Ternary alloy on the fcc lattice: how to share the energy among clusters

The infinite fcc lattice consists of the integer points (x, y, z) with x + y + z even, with metric R² = x² + y² + z². Each site holds an atom X, Y or Z. An X or Y has the energy −μ, and a pair of them has V, labelled by its symmetry class and species. Z has no energy.

class | R² | example | pairs per site
1 | 2 | (0,0,0) to (1,1,0) | 6
2 | 4 | (0,0,0) to (2,0,0) | 3

Bound the ground-state energy per site, E₀, for (V₁_XX, V₁_YY, V₁_XY, V₂_XX, V₂_YY, V₂_XY, μ_X, μ_Y) = (4, 2, 2, −1, 1, 2, 3, 23), (3, 3, 2, −2, −2, 1, 22, 18) and (4, 2, 2, 2, 1, −2, 15, 22).

With θ and P the fractions of sites and of ordered pairs that hold those species, the energy per site is E = 6V₁_XX P₁_XX + 6V₁_YY P₁_YY + 12V₁_XY P₁_XY + 3V₂_XX P₂_XX + 3V₂_YY P₂_YY + 6V₂_XY P₂_XY − μ_X θ_X − μ_Y θ_Y. If a cluster's energy ε averages to E over its symmetry images, then E₀ ≥ min ε. Equal shares divide each coefficient by the number of such terms in the cluster. Optimized shares, from a linear program, move weight between terms that are congruent under the lattice's symmetries. Consistent marginals also allow differences of congruent products that are not in H, which average to zero too. Every bound is checked exactly on all states. The clusters need not be nested, and a site's letter also stands for its value.

sites | cluster | terms in θ_X, θ_Y, P₁_XX, P₁_YY, P₁_XY, P₂_XX, P₂_YY, P₂_XY | states up to symmetry
4 | a (1,−1,0), b (0,0,0), c (2,0,0), d (1,1,0) | 4, 4, 4, 4, 8, 2, 2, 4 | 21
6 | a (1,0,−1), b (1,−1,0), c (0,0,0), d (2,0,0), e (1,1,0), f (1,0,1) | 6, 6, 12, 12, 24, 3, 3, 6 | 56
7 | a (1,0,−1), b (1,−1,0), c (0,0,0), d (2,0,0), e (1,1,0), f (1,0,1), g (0,1,1) | 7, 7, 15, 15, 30, 3, 3, 6 | 495

The 4-site cluster can be checked by hand. The table below lists its states up to symmetry, with their sums of the terms in θ_X, θ_Y, P₁_XX, P₁_YY, P₁_XY, P₂_XX, P₂_YY, P₂_XY, and their energies.
For (4, 2, 2, −1, 1, 2, 3, 23), equal shares for (θ_X, θ_Y, P₁_XX, P₁_YY, P₁_XY, P₂_XX, P₂_YY, P₂_XY) are (−3/4, −23/4, 6, 3, 3, −3/2, 3/2, 3), which gives ε₁ ≥ −10.
For (3, 3, 2, −2, −2, 1, 22, 18), equal shares are (−11/2, −9/2, 9/2, 9/2, 3, −3, −3, 3/2), which gives ε₂ ≥ −14.
For (4, 2, 2, 2, 1, −2, 15, 22), equal shares are (−15/4, −11/2, 6, 3, 3, 3, 3/2, −3), which gives ε₃ ≥ −49/4.

abcd | sums of its terms | 4ε₁ | 2ε₂ | 4ε₃
ZZZZ | 0, 0, 0, 0, 0, 0, 0, 0 | 0 | 0 | 0
ZZZX | 1, 0, 0, 0, 0, 0, 0, 0 | −3 | −11 | −15
ZZZY | 0, 1, 0, 0, 0, 0, 0, 0 | −23 | −9 | −22
ZZXX | 2, 0, 1, 0, 0, 0, 0, 0 | 18 | −13 | −6
ZZXY | 1, 1, 0, 0, 1, 0, 0, 0 | −14 | −14 | −25
ZZYY | 0, 2, 0, 1, 0, 0, 0, 0 | −34 | −9 | −32
ZXXZ | 2, 0, 0, 0, 0, 1, 0, 0 | −12 | −28 | −18
ZXXX | 3, 0, 2, 0, 0, 1, 0, 0 | 33 | −21 | 15
ZXXY | 2, 1, 0, 0, 2, 1, 0, 0 | −11 | −25 | −16
ZXYZ | 1, 1, 0, 0, 0, 0, 0, 1 | −14 | −17 | −49
ZXYX | 2, 1, 1, 0, 1, 0, 0, 1 | 19 | −13 | −28
ZXYY | 1, 2, 0, 1, 1, 0, 0, 1 | −13 | −11 | −47
ZYYZ | 0, 2, 0, 0, 0, 0, 1, 0 | −40 | −24 | −38
ZYYX | 1, 2, 0, 0, 2, 0, 1, 0 | −19 | −23 | −29
ZYYY | 0, 3, 0, 2, 0, 0, 1, 0 | −39 | −15 | −36
XXXX | 4, 0, 4, 0, 0, 2, 0, 0 | 72 | −20 | 60
XXXY | 3, 1, 2, 0, 2, 1, 0, 1 | 46 | −15 | 5
XXYY | 2, 2, 1, 1, 2, 0, 0, 2 | 32 | −4 | −38
XYYX | 2, 2, 0, 0, 4, 1, 1, 0 | −4 | −28 | −8
XYYY | 1, 3, 0, 2, 2, 0, 1, 1 | −6 | −11 | −39
YYYY | 0, 4, 0, 4, 0, 0, 2, 0 | −32 | −12 | −28

For (4, 2, 2, −1, 1, 2, 3, 23), take species Z where x − z ≡ 0 mod 3; otherwise species Y (3-site cell). Its moments (θ_X, θ_Y, P₁_XX, P₁_YY, P₁_XY, P₂_XX, P₂_YY, P₂_XY) are (0, 2/3, 0, 7/18, 0, 0, 4/9, 0), so E₀ ≤ −28/3. The table gives a lowest state of each cluster under equal shares, and its lower bounds. Gaps, in brackets, are relative to the ordering energy (a uniformly random configuration’s energy minus this one’s), −2/3 + 28/3 = 26/3. Consistent marginals gain nothing over optimized shares on these clusters. An entry “same” repeats the bound to its left.

sites | lowest state | equal | optimized
4 | ZYYZ | −10 (7.7%) | same
6 | ZZYYYY | −28/3 | same
7 | YYZYZZY | −376/35 (16%) | −28/3

So E₀ = −28/3. On 7 sites equal shares pick YYZYZZY, which, averaged over the cluster's symmetries, gives ⟨cʸ⟩ = 0 but ⟨gʸ⟩ = 1 (aˣ is 1 if a holds X, and otherwise 0), although these are congruent.

For (3, 3, 2, −2, −2, 1, 22, 18), take species Y at (0,0,0); species Z at (1,0,1); otherwise species X, with periods (2,0,0), (0,2,0), (0,0,2) (4-site cell). Its moments are (1/2, 1/4, 1/6, 0, 1/6, 1/2, 1/4, 0), so E₀ ≤ −13. Gaps, in brackets, are relative to the ordering energy, −22/3 + 13 = 17/3. Consistent marginals gain nothing over optimized shares on these clusters.

sites | lowest state | equal | optimized
4 | ZXXZ | −14 (18%) | same
6 | ZXYYXZ | −40/3 (5.9%) | same
7 | ZXYYXZX | −468/35 (6.6%) | −13

So E₀ = −13. On 7 sites equal shares pick ZXYYXZX, which gives ⟨cˣ⟩ = 1/3 but ⟨gˣ⟩ = 1.

For (4, 2, 2, 2, 1, −2, 15, 22), take species Z where 3x + 5y − z ≡ 0 mod 12; species X for 4, 8; otherwise species Y (6-site cell). Its moments are (1/3, 1/2, 1/12, 1/4, 1/6, 0, 0, 1/3), so E₀ ≤ −11. Gaps, in brackets, are relative to the ordering energy, −6 + 11 = 5.

sites | lowest state | equal | optimized | marginals
4 | ZXYZ | −49/4 (25%) | same | same
6 | ZXXYYZ | −34/3 (6.7%) | same | same
7 | ZXXYYZY | −424/35 (22%) | −100/9 (2.2%) | −11

So E₀ = −11. On 7 sites equal shares pick ZXXYYZY, which gives ⟨aˣcʸ⟩ = 0 but ⟨cˣgʸ⟩ = 1/3.

The linear programs for the two largest clusters took 0.04 s on 6 sites and 0.2 s on 7 sites.